Anticommutation bounds for the Kitaev–Ising model on a trivalent cage of 1 triangle, 4 quadrilaterals, 1 pentagon and 3 hexagons

With Pauli matrices X, Y, Z on 14 sites, H is the sum of
ZᵢZⱼ + 2XᵢXⱼ on i–j = 1–5, 2–3, 4–9, 6–7, 8–11, 10–14, 12–13
ZᵢZⱼ + 2YᵢYⱼ on i–j = 1–3, 2–14, 4–5, 6–13, 7–12, 8–9, 10–11
3ZᵢZⱼ on i–j = 1–2, 3–4, 5–6, 7–8, 9–10, 11–12, 13–14
Bound its lowest eigenvalue E₀.

Bounds, including those on the stars' eigenvalues, are rounded outwards (lower ones down, upper ones up). Percentages come from the printed bounds.

The 35 terms alone give E₀ ≥ −14×1 − 14×2 − 7×3 = −63. If strings P anticommute in pairs, (Σ cP)² = Σ c². Split H into such groups, and add up their minima:
  2X₁X₅ + Z₁Z₃ ≥ −√5
  2X₂X₃ + 2Y₁Y₃ + 3Z₁Z₂ ≥ −√17
  2X₄X₉ + 2Y₄Y₅ + 3Z₃Z₄ ≥ −√17
  2X₆X₇ + 2Y₆Y₁₃ + 3Z₅Z₆ ≥ −√17
  2X₈X₁₁ + 2Y₈Y₉ + 3Z₇Z₈ ≥ −√17
  2X₁₀X₁₄ + 2Y₂Y₁₄ + 3Z₁₃Z₁₄ ≥ −√17
  2X₁₂X₁₃ + 2Y₇Y₁₂ + 3Z₁₁Z₁₂ ≥ −√17
  2Y₁₀Y₁₁ + 3Z₉Z₁₀ ≥ −√13
  the 13 terms left, one by one, ≥ −13
So E₀ ≥ −13×1 − √5 − 6×√17 − √13 ≥ −43.581.

Halving some terms between two groups does better:
  Z₁Z₅ + Y₁Y₃ ≥ −√2
  2X₁X₅ + 2Y₄Y₅ + 3Z₅Z₆ ≥ −√17
  X₂X₃ + Y₁Y₃ + 3Z₃Z₄ ≥ −√11
  X₂X₃ + Y₂Y₁₄ + 3Z₁Z₂ ≥ −√11
  2X₄X₉ + 2Y₈Y₉ + 3Z₉Z₁₀ ≥ −√17
  2X₆X₇ + 2Y₇Y₁₂ + 3Z₇Z₈ ≥ −√17
  2X₈X₁₁ + 2Y₁₀Y₁₁ + 3Z₁₁Z₁₂ ≥ −√17
  Z₁₀Z₁₄ + Y₂Y₁₄ ≥ −√2
  X₁₀X₁₄ + Z₂Z₁₄ ≥ −√2
  X₁₀X₁₄ + Z₁₀Z₁₁ ≥ −√2
  2X₁₂X₁₃ + 2Y₆Y₁₃ + 3Z₁₃Z₁₄ ≥ −√17
  the 10 terms left, one by one, ≥ −10
So E₀ ≥ −4×√2 − 5×√17 − 10×1 − 2×√11 ≥ −42.906.

Or split H into stars, each with half of each of one site's bonds. Their lowest eigenvalues are at least −2.95 for {1…14}, so E₀ ≥ −41.3.

From above, take a stabilizer state with Z₁Z₅ = Z₄Z₉ = Z₆Z₇ = Z₈Z₁₁ = Z₁₂Z₁₃ = Z₁Z₃ = Z₂Z₁₄ = Z₄Z₅ = Z₆Z₁₃ = Z₈Z₉ = Z₁₀Z₁₁ = Z₁Z₂ = Z₅Z₆ = −1. Then Z₇Z₁₂ = Z₆Z₇·Z₁₂Z₁₃·Z₆Z₁₃ = −1, Z₃Z₄ = Z₁Z₅·Z₁Z₃·Z₄Z₅ = −1, Z₇Z₈ = Z₄Z₉·Z₆Z₇·Z₄Z₅·Z₈Z₉·Z₅Z₆ = −1, Z₉Z₁₀ = Z₈Z₁₁·Z₈Z₉·Z₁₀Z₁₁ = −1, Z₁₁Z₁₂ = Z₄Z₉·Z₈Z₁₁·Z₁₂Z₁₃·Z₄Z₅·Z₆Z₁₃·Z₈Z₉·Z₅Z₆ = −1, Z₁₃Z₁₄ = Z₁Z₅·Z₂Z₁₄·Z₆Z₁₃·Z₁Z₂·Z₅Z₆ = −1, Z₂Z₃ = Z₁Z₃·Z₁Z₂ = +1 (frustrated) and Z₁₀Z₁₄ = Z₁Z₅·Z₄Z₉·Z₈Z₁₁·Z₂Z₁₄·Z₄Z₅·Z₈Z₉·Z₁₀Z₁₁·Z₁Z₂ = +1 (frustrated). The other 14 terms average 0, as each anticommutes with one of these (X₁X₅ with Z₁Z₃, X₂X₃ with Z₁Z₃, X₄X₉ with Z₄Z₅, X₆X₇ with Z₆Z₁₃, X₈X₁₁ with Z₈Z₉, X₁₀X₁₄ with Z₂Z₁₄, X₁₂X₁₃ with Z₆Z₁₃, Y₁Y₃ with Z₁Z₅, …). So E₀ ≤ −7×3 − 12×1 + 2×1 = −31.

A Lanczos vector on 16,384 states certifies E₀ ≤ −35.03787. Relative to that upper bound, the groups are 22% off, the stars 18% and the stabilizer state 12%. A moment bound minimizes ⟨H⟩ requiring only ⟨O†O⟩ ≥ 0, for O in the span of 1 and:
  the 42 single Paulis (193 moments after symmetry): E₀ ≥ −59.228, 69% off
  the 35 terms, knowing only which anticommute (Lovász): E₀ ≥ −41.361, 18% off
  the terms, with their true products (545 moments, 0.2 s): E₀ ≥ −39.565, 13% off
  + all strings on a site or bond (2453 moments, 4 s): E₀ ≥ −36.418, 3.9% off

Uncertified means of each type of term:
term | Lovász | last relaxation | a ground state
ZZ on 1–5, 2–3, 4–9, … | −0.909 | −0.530 | −0.424
XX | −0.416 | −0.358 | −0.265
ZZ on 1–3, 2–14, 4–5, … | −0.909 | −0.820 | −0.920
YY | −0.416 | −0.389 | −0.341
ZZ on 1–2, 3–4, 5–6, … | −0.809 | −0.787 | −0.816